The transverse-field Ising model on an 8-site fragment of the face-centred cubic lattice, at Γ = 1

With Pauli matrices on 8 sites, H = C − Γ Σ Xᵢ and C = Σ J ZᵢZⱼ over 13 bonds:
J = 2 on 1–3, 2–3, 3–5, 3–7
J = 1 on 3–6, 4–6, 6–7
J = −1 on 2–5, 2–6, 3–4, 4–7, 5–6, 6–8
Bound the lowest energy E₀.

Bounds are rounded outwards (lower ones down, upper ones up), and the values g(b) are rounded down before they are summed. Errors come from the printed bounds.

C is least, −13, in 4 configurations, such as {3,4} down, which frustrates 4–7, 6–7. So −13 − 8×1 = −21 ≤ E₀ ≤ −13. Give each site half of its bonds' energy, of size at most ½Σ|J|. Xᵢ anticommutes with that, so E₀ ≥ −√(1² + 0.5²) − √(1² + 1²) − √(1² + 1.5²) − 3×√(1² + 2²) − √(1² + 3²) − √(1² + 5²) ≥ −19.305. That ignores frustration. Sharing out only 0.5C, and bounding the rest by C's minimum, E₀ ≥ −0.5×13 − √(1² + 0.25²) − √(1² + 0.5²) − √(1² + 0.75²) − 3×√(1² + 1²) − √(1² + 1.5²) − √(1² + 2.5²) ≥ −18.637.

No off-diagonal element is positive, so E₀ ≥ min Hψ/ψ over configurations, for any ψ > 0 (Barta). Take ψ = r^(C/2) with r = 0.764. If flipping site i raises C by 2bᵢ, then Hψ/ψ = Σ g(bᵢ) with g(b) = −b/2 − 0.764ᵇ, which is at least −5.068 at b = 10, −4.117 at 8, −3.199 at 6, −2.341 at 4, −1.946 at 3, −1.584 at 2, −1.264 at 1, −1 at 0, −0.809 at −1, −0.714 at −2, −0.743 at −3, −0.936 at −4, −2.029 at −6, −4.615 at −8, −9.76 at −10. The worst configuration at each value of C:
C | configurations | down spins of the worst | Hψ/ψ
−13 | 4 | {3,4} | g(10) + 3g(4) + g(2) + 2g(1) + g(0) ≥ −17.203
−11 | 6 | {1,2,5,6,7} | g(10) + 2g(4) + 2g(2) + g(1) + g(0) + g(−1) ≥ −15.991
−9 | 8 | {1,2,4,5,6,7} | g(8) + 2g(4) + 2g(2) + g(0) + 2g(−1) ≥ −14.585
−7 | 12 | {3,7} | 4g(4) + g(2) + g(1) + g(−2) + g(−3) ≥ −13.669
−5 | 22 | {3,4,6} | g(8) + 4g(2) + 2g(−1) + g(−4) ≥ −13.007
−3 | 32 | {1,3,7} | 3g(4) + g(1) + g(0) + 2g(−2) + g(−3) ≥ −11.458
−1 | 36 | {4,7} | 2g(4) + 2g(1) + 2g(0) + g(−2) + g(−6) ≥ −11.953
1 | 44 | {1,2,3,5,6} | g(4) + g(2) + g(1) + 2g(0) + g(−1) + g(−2) + g(−6) ≥ −10.741
3 | 36 | {1,4} | 2g(2) + g(1) + 2g(0) + g(−1) + g(−4) + g(−6) ≥ −10.206
5 | 26 | {} | 2g(1) + 3g(0) + 2g(−2) + g(−8) ≥ −11.571
7 | 20 | {4} | g(2) + g(1) + 2g(0) + g(−1) + g(−2) + g(−4) + g(−10) ≥ −17.067
9 | 8 | {1,2,3,5,6,7} | 3g(0) + 2g(−1) + g(−2) + g(−4) + g(−10) ≥ −16.028
11 | 2 | {4,6} | g(−1) + 5g(−2) + g(−3) + g(−8) ≥ −9.737
So Barta's bound is E₀ ≥ −17.203.

The eigenvector certifies −15.38074 ≤ E₀ ≤ −15.38073. It has mean X ≈ 0.45, and weight ≈ 0.69 on the 4 minima of C. Optimized Barta and Rayleigh bounds, with sizes counted after symmetry, and errors from that upper end relative to the 2.38073 that it gains below −13:
  log ψ ∝ C (1 parameter): −17.196 (76%) and −15.113 (11%)
  a weight per bond (11 parameters): −15.937 (23%) and −15.272 (4.6%)
  + ZᵢZⱼ at distance 2 (21 parameters): −15.560 (7.5%) and −15.337 (1.8%)
  + all ZᵢZⱼ (22 parameters): −15.549 (7.1%) and −15.337 (1.8%)
  + any function of each bᵢ (35 parameters, 0.1 s): −15.414 (1.4%) and −15.3748 (0.25%)
Minimizing ⟨H⟩ subject only to ⟨O†O⟩ ≥ 0 needs no enumeration. It gives −15.734 (15%; 73 moments) with O spanned by 1 and single Paulis, −15.658 (12%; 153 moments) with bond ZZ too and −15.3869 (0.26%; 713 moments, 0.3 s) with all bond strings.

The two simple lower bounds at other fields, each retuned, with wC shared out among the sites and the rest bounded by C's minimum:
Γ | w | anticommutation ≥ | r | Barta ≥ | E₀ ≤
0.25 | 0.15 | −14.42 | 0.654 | −13.83 | −13.34
3 | 1 | −30.45 | 0.8664 | −29.24 | −26.53
10 | 1 | −82.39 | 0.9515 | −81.77 | −80.65